Delsarte–Yudin and Cohn–Woo three-point bounds for 32 particles on the sphere S⁵ with the Gaussian core exp(−3r²)

N = 32 classical particles lie on the unit sphere in ℝ⁶, and r is the chord between two. The energy E sums exp(−3r²) over all 496 pairs, and E₀ is its minimum.

Bounds are rounded outwards (lower ones down, upper ones up). The percentages that pairs and triples leave or close come from the printed bounds.

With t = x·y = 1 − r²/2, a pair has f(t) = exp(6t − 6). The zonal polynomials of S⁵ are P₁ = t, P₂ = (6t² − 1)/5, P₃ = (8t³ − 3t)/5, P₄ = (80t⁴ − 48t² + 3)/35, P₅ = (24t⁵ − 20t³ + 3t)/7, … By the addition theorem, each structure factor S_k = 1 + (1/16) Σ_pairs P_k(t) is a sum of squares. For h = Σ c_k P_k,
E = 512 c₀ − 16 h(1) + Σ_pairs (f − h) + 16 Σ_(k≥1) c_k S_k,
so E₀ ≥ 512 c₀ − 16 h(1) if h ≤ f and c₁, c₂, … ≥ 0.

Where should h touch f? The uniform moments are ⟨t^j⟩ = 0, 1/6, 0, 1/16, 0, … If S₁ to S_m vanished, a particle's 31 partners would have Σ t^j = 32⟨t^j⟩ − 1 = −1, 13/3, −1, 1, −1, … up to j = m. Rule m, the Gauss or Radau quadrature for these sums, puts w partners at each root t of a polynomial. As f's derivatives are nonnegative, its Hermite interpolant there is an h ≤ f. Each has c_k ≥ 0, and proves E₀ ≥ 16 Σ w f. The last column is the rule's own 1 + Σ w P_(m+1)(t), which no real configuration can make negative. All entries are calculated from the unrounded t and w.
m | polynomial | t (w) | f(t) | lower bound | S_(m+1)
1 | 31t + 1 | −1/31 (31) | 0.002043 | 1.01 | −5.2
2 | (t + 1)(9t − 1) | −1 (4), 1/9 (27) | 6.144×10⁻⁶, 0.004828 | 2.08 | −4.7
3 | 15t² + 3t − 2 | −0.479 (12.73), 0.279 (18.27) | 0.0001403, 0.01319 | 3.884 | −0.51
4 | (t + 1)(8t² + t − 1) | −1 (0.44), −0.422 (13.39), 0.297 (17.16) | 6.144×10⁻⁶, 0.0001976, 0.01469 | 4.075 | 1.4
At m = 5, 8t³ + 24t² + 3t − 3 has a root outside (−1, 1). Rule 4 has S₆ = 2.8, S₇ = −0.17, S₈ = 0.69, S₉ = 0.90, S₁₀ = 1.6. Imposing S_k ≥ 0 up to k = 18 gives 4.080.

For an explicit h of degree 4, round the nodes to −1, −0.4, −0.4, 0.3, 0.3 (doubled where h is tangent). Calculated unrounded and shown to 6 decimals, f's divided differences are
order 0: 0.000006, 0.000225, 0.000225, 0.014996, 0.014996
order 1: 0.000365, 0.001349, 0.021101, 0.089973
order 2: 0.001641, 0.028217, 0.098389
order 3: 0.020443, 0.100246
order 4: 0.061387
h = 0.000006 + 0.000365(t + 1) + 0.001641(t + 1)(t + 0.4) + 0.020443(t + 1)(t + 0.4)² + 0.061387(t + 1)(t + 0.4)²(t − 0.3)
= 0.001351 + 0.01443t + 0.064221t² + 0.112524t³ + 0.061387t⁴
= 0.015892 + 0.056626 P₁ + 0.084211 P₂ + 0.070327 P₃ + 0.026857 P₄.
Here f − h = (t + 1)(t + 0.4)²(t − 0.3)² f⁽⁵⁾(ξ)/120 ≥ 0, h(1) = 0.253913 and E₀ ≥ 4.07.

Could real particles follow rule 4? Call its shells A, B, C. The polynomials ℓ_a = Σ ℓ_ak P_k that are 1 on shell a and 0 on the others are 0.0556 + 0.1667 P₁ + 1.1111 P₂, 0.3127 − 1.6936 P₁ − 2.0062 P₂, 0.6318 + 1.5269 P₁ + 0.8951 P₂. Sums of their products would be uniform averages, so a pair in shell c, at t, would carry 32 Σ ℓ_ak ℓ_bk P_k(t)/n_k − ℓ_a(1)δ_bc − ℓ_b(1)δ_ac triangles with the other sides a and b, where n_k = 1, 6, 20 counts harmonics. The table uses the unrounded t and ℓ, and takes each triangle on one of its sides.
ab on c | Gram determinant | count
AA on A | −4 | −0.741
AB on A | −2.021 | 1.882
AC on A | −0.495 | −1.697
BB on A | −0.711 | −5.729
BC on A | −0.016 | 17.239
CC on A | −0.352 | 1.621
BB on B | 0.317 | 3.539
BC on B | 0.662 | 9.043
CC on B | 0.572 | 7.549
CC on C | 0.788 | 10.232
The count is negative for AA on A, AC on A and BB on A. The count is positive, although a negative determinant forbids the triangle, for AB on A, BC on A and CC on A.

For three distinct particles x, y, z let u = x·y, v = x·z, p = y·z − uv and q = (1 − u²)(1 − v²). The zonal polynomials of the azimuths about x become Q₀ = 1, Q₁ = p, Q₂ = (5p² − q)/4, Q₃ = (7p³ − 3pq)/4, Q₄ = (21p⁴ − 14p²q + q²)/8, Q₅ = (33p⁵ − 30p³q + 5pq²)/8, … Averaged over triples, M_k[i, j] = 30⟨u^i v^j Q_k⟩ + ⟨u^(i+j) (1 − u²)^k⟩ is positive semidefinite, by the same addition theorem, and the Gram determinant requires q ≥ p². A semidefinite program adds this up to total degree D, and interval arithmetic verifies its bound.
D | moments | nearest shells t (w) with w > 0.06, uncertified | lower bound | seconds
8 | 40 | −1 (0.2), −0.87 (0.5), −0.41 (13.2), 0.3 (17.1) | 4.111 | 0.3
10 | 66 | −1 (0.1), −0.82 (0.8), −0.41 (12.1), −0.16 (1.3), 0.3 (16.6) | 4.144 | 0.4
12 | 101 | …, −0.84 (0.2), −0.57 (4.5), −0.33 (9.4), 0.15 (1.5), 0.31 (15.3) | 4.163 | 2.1
14 | 146 | …, −0.59 (2.8), −0.38 (9.8), −0.12 (1.2), 0.2 (3.3), 0.32 (13.3) | 4.179 | 3.8
16 | 203 | …, −0.62 (2.9), −0.42 (4.4), −0.32 (6.8), 0.28 (11.9), 0.35 (4.9) | 4.181 | 11
At D = 16 the partners aren't all resolved into sharp shells. Each t is a group's mean, and the rms spread about the means is 0.05.

The best of 1000 numerical descents has, numerically, 7 kinds of site, with t from −1 to 0.473. Its verified energy gives 4.181 ≤ E₀ ≤ 4.311. Pairs alone leave 5.4% of the upper bound. Triples close 13.4% of that at D = 8, 27.7% at D = 10, 35.9% at D = 12, 42.9% at D = 14 and 43.7% at D = 16, leaving 3.0%.

At D = 10 the gain over pairs (uncertified) falls to 80% without M₀, 19% without M₁, 49% without M₂ and 30% without M₃. It stays above 95% without any one of q ≥ p², M₄ and M₅. At D = 16, S₁ to S₈ are 0, 0.0012, 0, 0.046, 1.6, 2.2, 0.40, 0.59 in the relaxed optimum (where 0 means under 10⁻⁴) and 0.00056, 0.016, 0.029, 0.14, 1.4, 2.3, 0.30, 0.73 in the trial. On the trial, the certificate's slack comes from penalized triangles (25%), M₃ (23%), M₁ (16%), M₂ (16%), M₀ (13%), M₄ (7%) and smaller terms (under 1%).